Stability against breakup of charges (+3, +2, −2, −3) of masses (3, 2, 2, 1)

Four point charges move in continuous three-dimensional space, with H = Σ pᵢ²/2mᵢ + Σᵢ<ⱼ qᵢqⱼ/rᵢⱼ and ħ = 1. Particles 1 to 4 have charges +3, +2, −2, −3 and masses 3, 2, 2, 1. E is the bottom of the spectrum, at zero total momentum. Labels such as 13 name groups of particles. Is there a bound state, and by how much?

All bounds are rounded outwards (lower ones down, upper ones up), with T and the required −V rounded up. Percentages come from the printed numbers and, except the first trial function's, are rounded down.

By the HVZ theorem the continuum starts at the lowest breakup into two fragments. A trial energy proves binding only against lower bounds on those. A fragment with no attraction counts as 0, and a pair with attraction −g/r and ν = 1/mᵢ + 1/mⱼ has −g²/(2ν). Triples are bounded below by a verified local energy (Barta) or by their pairs. Upper bounds come from Gaussians or from their own breakups. Rounded outwards:
13: g = 6, ν = 5/6, energy −21.6
14: g = 9, ν = 4/3, energy −30.375
23: g = 4, ν = 1, energy −8
24: g = 6, ν = 1.5, energy −12
123: [−21.625, −21.600], not shown to be below its pair 13
124: [−30.424, −30.375], not shown to be below its pair 14
134: [−31.142, −30.997], at least 2.0% below its pair 14
234: [−12.021, −12.000], not shown to be below its pair 24

The breakups are:
fragments | their charges | energy
14 + 23 | 0, 0 | −38.375
13 + 24 | +1, −1 | −33.6
134 + 2 | −2, +2 | [−31.142, −30.997]
124 + 3 | +2, −2 | [−30.424, −30.375]
123 + 4 | +3, −3 | [−21.625, −21.600]
234 + 1 | −3, +3 | [−12.021, −12.000]
12 + 34 | +5, −5 | 0
The lowest is 14 + 23.

A first trial function is exp(−Σ aᵢⱼrᵢⱼ²), with a₁₃ = 0.099, a₁₄ = 13, a₂₃ = 4.5, a₂₄ = 0.031 and the rest zero. Its kinetic energy is (3/2)Σaν ≈ (3/2)(0.099 × 5/6 + 13 × 4/3 + 4.5 × 1 + 0.031 × 1.5) ≈ 32.9. Each ⟨1/r⟩ is √(8/(πΩ)), where Ω is the pair's resistance in a network of conductances aᵢⱼ: Ω₁₂ = 7.825, Ω₁₃ = 7.709, Ω₁₄ = 0.07678, Ω₂₃ = 0.2211, Ω₂₄ = 7.865, Ω₃₄ = 7.750. The potential energy is 6 × 0.5705 − 6 × 0.5747 − 9 × 5.759 − 4 × 3.394 − 6 × 0.5690 + 6 × 0.5732 ≈ −65.4. The total, about −32.5, is 15% short of −38.375.

Sums of such Gaussians, with every aᵢⱼ locally optimized as a random search adds terms, under a growing cap on their widths, give in ball arithmetic the upper bounds U. Margins are relative, and rounded down.
Gaussians | U | margin below −38.375 | seconds
1 | −32.5 | −15.4% | 0.06
3 | −37.1 | −3.33% | 0.2
8 | −38.2 | −0.457% | 0.6
20 | −38.362 | −0.0339% | 1.3
60 | −39.277 | 2.35% | 2.8
200 | −39.313 | 2.44% | 11

U first passes −38.375 with 60 Gaussians. The system is bound, by at least 0.938. A separate splitting of H into triples gives E ≥ −43.30, so the binding energy is at most 4.93.

In the last trial state (⟨1/r⟩ is rounded so as to raise the energy, and ⟨r⟩ is uncertified):
pairs | qᵢqⱼ | ⟨1/r⟩ | ⟨r⟩ | ⟨r⟩ of the pair alone
12 | +6 | 2.4505 | 0.531 | –
13 | −6 | 4.4275 | 0.405 | 0.208
14 | −9 | 5.7282 | 0.278 | 0.222
23 | −4 | 3.4413 | 0.424 | 0.375
24 | −6 | 2.9182 | 0.514 | 0.375
34 | +6 | 2.6775 | 0.508 | –
Its potential energy is thus V ≤ −78.625, and its kinetic energy is found to be T ≤ 27.037/m₁ + 8.1664/m₂ + 14.642/m₃ + 18.898/m₄. For other masses the same state, best dilated, gives E ≤ −V²/(4T). That proves binding if it's below each breakup whose fragments don't have opposite charges, since a 1/r tail binds any that do. For example:
change | T | E ≤ | those breakups ≥ | verdict
m₁ × 0.8 | 41.568 | −37.17 | −36.59 (14 + 23) | bound
m₁ × 1.25 | 37.513 | −41.19 | −39.98 (14 + 23) | bound
m₂ × 0.8 | 40.336 | −38.31 | −37.49 (14 + 23) | bound
m₂ × 1.25 | 38.498 | −40.14 | −39.27 (14 + 23) | bound
m₃ × 0.8 | 41.145 | −37.56 | −37.49 (14 + 23) | bound
m₃ × 1.25 | 37.851 | −40.83 | −39.27 (14 + 23) | bound
m₄ × 0.8 | 44.040 | −35.09 | −33.58 (14 + 23) | bound
m₄ × 1.25 | 35.535 | −43.49 | −43.74 (14 + 23) | undecided
At the original masses it's enough that −V ≥ 77.685 > √(4 × 39.315 × 38.375). The repulsions add up to at most 30.77 and can only raise thresholds, so they could all be 3.0% stronger.

Suppose that only one level of the trial state's symmetry lay below ρ = −38.375, which isn't proved. With the state's variance of 65.5 and ρ − U ≥ 0.938, Temple's inequality would give E ≥ −39.3136 − 65.5/0.938 ≥ −109.2, no better than −43.30. A further calculation, which weights the residual by the inverse kinetic energy (Lehmann and Goerisch), would give −39.451. Without the hypothesis, this shows only that some level lies between that value and ρ.